Ising model on the star lattice: how to share the energy among clusters

The infinite star lattice has sites (0,−5), (−5,0), (5,0), (3,1), (1,3), (0,5), repeated with periods (4,4) and (−4,8), with metric R² = x² + xy + y². Each site has a spin σ = ±1, and H = Σ J σᵢσⱼ − Σ h σᵢ, counting each pair once, with couplings labelled by symmetry class.

class | R² | example | pairs per site
1 | 3 | (5,0) to (3,1) | 1
2 | 4 | (3,1) to (1,3) | 1/2
3 | 13 | (5,0) to (1,3) | 2

Bound the ground-state energy per site, E₀, for (J₁, J₂, J₃, h) = (4, 3, 1, 2), (3, 1, 1, 8) and (3, 1, −1, 4).

Lower bounds given as decimals are rounded down. Gaps come from the printed bounds.

With spatial averages M = ⟨σ⟩ and C = ⟨σᵢσⱼ⟩, the energy per site is E = J₁C₁ + (1/2)J₂C₂ + 2J₃C₃ − hM. If a cluster's energy ε averages to E over its symmetry images, then E₀ ≥ min ε. Equal shares divide each coefficient by the number of such terms in the cluster. Optimized shares, from a linear program, move weight between terms that are congruent under the lattice's symmetries. Consistent marginals also allow differences of congruent products that are not in H, which average to zero too. Every bound is checked exactly on all states. The clusters need not be nested, and a site's letter also stands for its value.

sites | cluster | terms in M, C₁, C₂, C₃ | states up to symmetry
6 | a (4,−3), b (4,−1), c (5,0), d (7,0), e (3,1), f (1,3) | 6, 3, 3, 6 | 20
7 | a (4,−1), b (5,0), c (7,0), d (3,1), e (8,1), f (1,3), g (0,5) | 7, 5, 2, 6 | 72
10 | a (4,−3), b (4,−1), c (5,0), d (7,0), e (3,1), f (1,3), g (−3,4), k (−1,4), l (0,5), m (0,7) | 10, 6, 5, 12 | 288
12 | a (5,−5), b (3,−4), c (4,−3), d (4,−1), e (9,−1), f (5,0), g (7,0), k (3,1), l (8,1), m (1,3), o (−1,4), p (0,5) | 12, 12, 3, 12 | 752

The 6-site cluster can be checked by hand. The table below lists its states up to symmetry, with their sums of the terms in M, C₁, C₂, C₃, and their energies.
For (4, 3, 1, 2), equal shares for (M, C₁, C₂, C₃) are (−1/3, 4/3, 1/2, 1/3), which gives ε₁ ≥ −19/6. Adding (1/6)(a + d + f) − (1/6)(b + c + e), which averages to 0, gives ε₁′ ≥ −5/2.
For (3, 1, 1, 8), equal shares are (−4/3, 1, 1/6, 1/3), which gives ε₂ ≥ −11/2. Adding (3/4)(a + d + f) − (3/4)(b + c + e), which averages to 0, gives ε₂′ ≥ −4.
For (3, 1, −1, 4), equal shares are (−2/3, 1, 1/6, −1/3), which gives ε₃ ≥ −25/6. Adding (1/2)(a + d + f) − (1/2)(b + c + e), which averages to 0, gives ε₃′ ≥ −19/6.

abcdef | sums of its terms | 6ε₁ | 6ε₁′ | 6ε₂ | 6ε₂′ | 6ε₃ | 6ε₃′
++++++ | 6, 3, 3, 6 | 33 | 33 | −15 | −15 | −15 | −15
+++++− | 4, 3, 1, 2 | 23 | 21 | −9 | −18 | −1 | −7
++++−+ | 4, −1, 1, 2 | −9 | −7 | −33 | −24 | −25 | −19
++++−− | 2, −1, 3, −2 | −7 | −7 | −23 | −23 | −7 | −7
+++−+− | 2, 3, −1, −2 | 13 | 9 | −3 | −21 | 13 | 1
+++−−+ | 2, −1, −1, 2 | −11 | −11 | −19 | −19 | −19 | −19
+++−−− | 0, −1, 1, −2 | −9 | −11 | −9 | −18 | −1 | −7
++−+−+ | 2, −1, −1, −2 | −19 | −15 | −27 | −9 | −11 | 1
++−+−− | 0, −1, 1, −2 | −9 | −7 | −9 | 0 | −1 | 5
++−−−− | −2, −1, 3, −2 | 1 | 1 | 9 | 9 | 9 | 9
+−+−+− | 0, −1, −3, 2 | −13 | −15 | −5 | −14 | −13 | −19
+−+−−+ | 0, −1, −3, 2 | −13 | −11 | −5 | 4 | −13 | −7
+−+−−− | −2, −1, −1, 2 | −3 | −3 | 13 | 13 | −3 | −3
+−−+−+ | 0, 3, −3, −6 | 3 | 9 | 3 | 30 | 27 | 45
+−−+−− | −2, 3, −1, −2 | 21 | 25 | 29 | 47 | 29 | 41
+−−−−− | −4, 3, 1, 2 | 39 | 41 | 55 | 64 | 31 | 37
−++−+− | 0, 3, −3, −6 | 3 | −3 | 3 | −24 | 27 | 9
−++−−− | −2, −1, −1, −2 | −11 | −15 | 5 | −13 | 5 | −7
−+−−−− | −4, −1, 1, 2 | 7 | 5 | 31 | 22 | 7 | 1
−−−−−− | −6, 3, 3, 6 | 57 | 57 | 81 | 81 | 33 | 33

For (4, 3, 1, 2), take σ = −1 only where x + y ≡ 0, 3, 5 mod 8 (12-site cell). Its moments (M, C₁, C₂, C₃) are (0, −1/3, −1/3, −1/3), so E₀ ≤ −5/2. The table gives a lowest state of each cluster under equal shares, and its lower bounds. Gaps, in brackets, are relative to the ordering energy (a uniformly random configuration’s energy minus this one’s), 5/2. Consistent marginals gain nothing over optimized shares on these clusters. An entry “same” repeats the bound to its left.

sites | lowest state | equal | optimized
6 | ++−+−+ | −19/6 (27%) | −5/2
7 | −+−++−+ | −3.520 (41%) | −5/2
10 | +−−++++−−+ | −33/10 (32%) | −5/2
12 | ++−+++−++−++ | −5/2 | same

So E₀ = −5/2. On 6 sites equal shares pick ++−+−+, which, averaged over the cluster's symmetries, gives ⟨b⟩ = −1/3 but ⟨a⟩ = 1, although these are congruent.

For (3, 1, 1, 8), take σ = −1 only at (−1,−3), (4,−3), (7,0), (−4,3), (1,3), (1,8), with periods (8,8), (−8,16) (24-site cell). Its moments are (1/2, 0, 0, 0), so E₀ ≤ −4. Gaps, in brackets, are relative to the ordering energy, 4. Consistent marginals gain nothing over optimized shares on these clusters.

sites | lowest state | equal | optimized
6 | ++++−+ | −11/2 (38%) | −4
7 | +++−+++ | −467/105 (11%) | −4
10 | ++++−−++++ | −179/30 (49%) | −4
12 | ++−+++−++−++ | −9/2 (13%) | −4

So E₀ = −4.

For (3, 1, −1, 4), take σ = −1 only where y ≡ 3 mod 4 (6-site cell). Its moments are (1/3, −1/3, −1/3, 1/3), so E₀ ≤ −19/6. Gaps, in brackets, are relative to the ordering energy, 19/6. Consistent marginals gain nothing over optimized shares on these clusters.

sites | lowest state | equal | optimized
6 | ++++−+ | −25/6 (32%) | −19/6
7 | ++−−++− | −4.205 (33%) | −19/6
10 | ++++−+++−+ | −119/30 (25%) | −19/6
12 | ++−+++−−+++− | −23/6 (21%) | −19/6

So E₀ = −19/6.

The linear programs for the two largest clusters took 0.2 s on 10 sites and 0.3 s on 12 sites.